Si–H stretches of 2,3-dihydro-1H-silole with 4 quanta

In 2,3-dihydro-1H-silole (SMILES C1=C[SiH2]CC1), take 2 Si–H bonds that share their Si atom, namely those of the SiH₂ group, and no other motion. With Δrᵢ a bond's extension and Morse parameters a = 1.48 Å⁻¹, let xᵢ = aᵢΔrᵢ ∈ ℝ, pᵢ = −i∂/∂xᵢ and yᵢ = 1 − exp(−xᵢ). Masses, angles and B3LYP/def2-SVP force constants, rounded, give in cm⁻¹

H = 38(p₁² + p₂²) − 0.76p₁p₂ + 32000y₁² + 31800y₂² + 890y₁y₂.

With eigenvalues E₀ ≤ E₁ ≤ … counted by multiplicity, enclose the cluster E₁₀ to E₁₄, in which the bonds share 4 quanta. All claims are about this model, not about experiment.

Bounds, including derived ones and the highest Ritz value, are rounded outwards (lower ones down, upper ones up), and the fraction paid for each cross term is rounded up (even if exact). Percentages come from the printed numbers.

Uncoupled, the Morse levels are 2205.448(v + ½) − 38(v + ½)² for bond 1 and 2198.545(v + ½) − 38(v + ½)² for bond 2. In products of those states the cluster's diagonal energies are 10247.2 for |40⟩; 10471.5 for |31⟩; 10541.6 for |22⟩; 10457.6 for |13⟩; 10219.6 for |04⟩. Moving one quantum gives elements such as ⟨40|H|31⟩ = 7.6 and ⟨31|H|22⟩ = 9.3; for harmonic bonds 1 and 2 with a single quantum it would be −0.38·28.97 + 445/28.97 = 4.4, where 28.97 is the geometric mean of √(32000/38) and √(31800/38). The eigenvalues of this block are the usual local-mode estimate, and are not bounds.

To count levels, pay for each cross term out of its two squares (2|ab| ≤ a² + b²). That leaves 0.989 of the pᵢ² terms and 0.986 of the yᵢ² terms, so H is at least a sum of Morse oscillators with levels 2177.877(v + ½) − 37.582(v + ½)² for bond 1 and 2171.061(v + ½) − 37.582(v + ½)² for bond 2. It gives E₁₀ ≥ 10088.2, which is 130 too low. But it has just 15 states with at most 4 quanta, and the lowest of the others, |05⟩, proves E₁₅ ≥ 11883.5.

That is 1339 above the highest Ritz value in those 15 products, 10544.57, so Temple's inequality, with that Ritz vector's variance, gives E₁₄ ≥ 10540.27. For the other levels it would divide by spacings inside the cluster. Lehmann's method needs only the outer gap: if (H − λ)(H − 11883.5) is negative on a j-dimensional space, then E_(15−j) > λ. The table gives the distance between Lehmann's and Ritz's bounds before rounding (but with their floating-point margins), for three levels and for the widest in the cluster, which is also given relative to the cluster's spread of 325.

quanta in the basis | functions | E₀ | E₁₀ | E₁₄ | widest | widest/spread | time
≤ 4 | 15 | 2.2×10⁻⁵ | 1.9 | 4.3 | 4.3 | 1.3% | 20 ms
≤ 6 | 28 | 2.9×10⁻⁷ | 0.26 | 0.69 | 0.69 | 0.21% | 30 ms
≤ 8 | 45 | 1.1×10⁻⁷ | 0.0049 | 0.0092 | 0.0092 | 0.0028% | 30 ms
≤ 10 | 66 | 1.3×10⁻⁷ | 0.00017 | 0.00017 | 0.00018 | 5.5×10⁻⁵% | 40 ms

The best enclosures are 2183.10350 ≤ E₀ ≤ 2183.10351 and the following. The last column is the Ritz state's weight on products with all quanta in one bond, uncertified.

level | enclosure | block's eigenvalue | which is | weight
E₁₀ | [10218.4761, 10218.4764] | 10219.322 | too high | 1.00
E₁₁ | [10246.0721, 10246.0724] | 10246.918 | too high | 1.00
E₁₂ | [10456.0316, 10456.0318] | 10456.840 | too high | 0.001
E₁₃ | [10469.7272, 10469.7275] | 10470.537 | too high | 0.001
E₁₄ | [10543.0232, 10543.0235] | 10543.823 | too high | 3×10⁻⁵

The same calculation encloses the lower clusters. The lowest 2 levels of a cluster span [10.753, 10.754] with 1 quantum, [13.742, 13.743] with 2, [20.681, 20.682] with 3 and [27.595, 27.597] with 4. So for these Si–H bonds the span provably grows from 1 to 4 quanta.

Gaps and ratios use the printed bounds unless stated. Intermediate decimals and uncertified values are each rounded from full precision.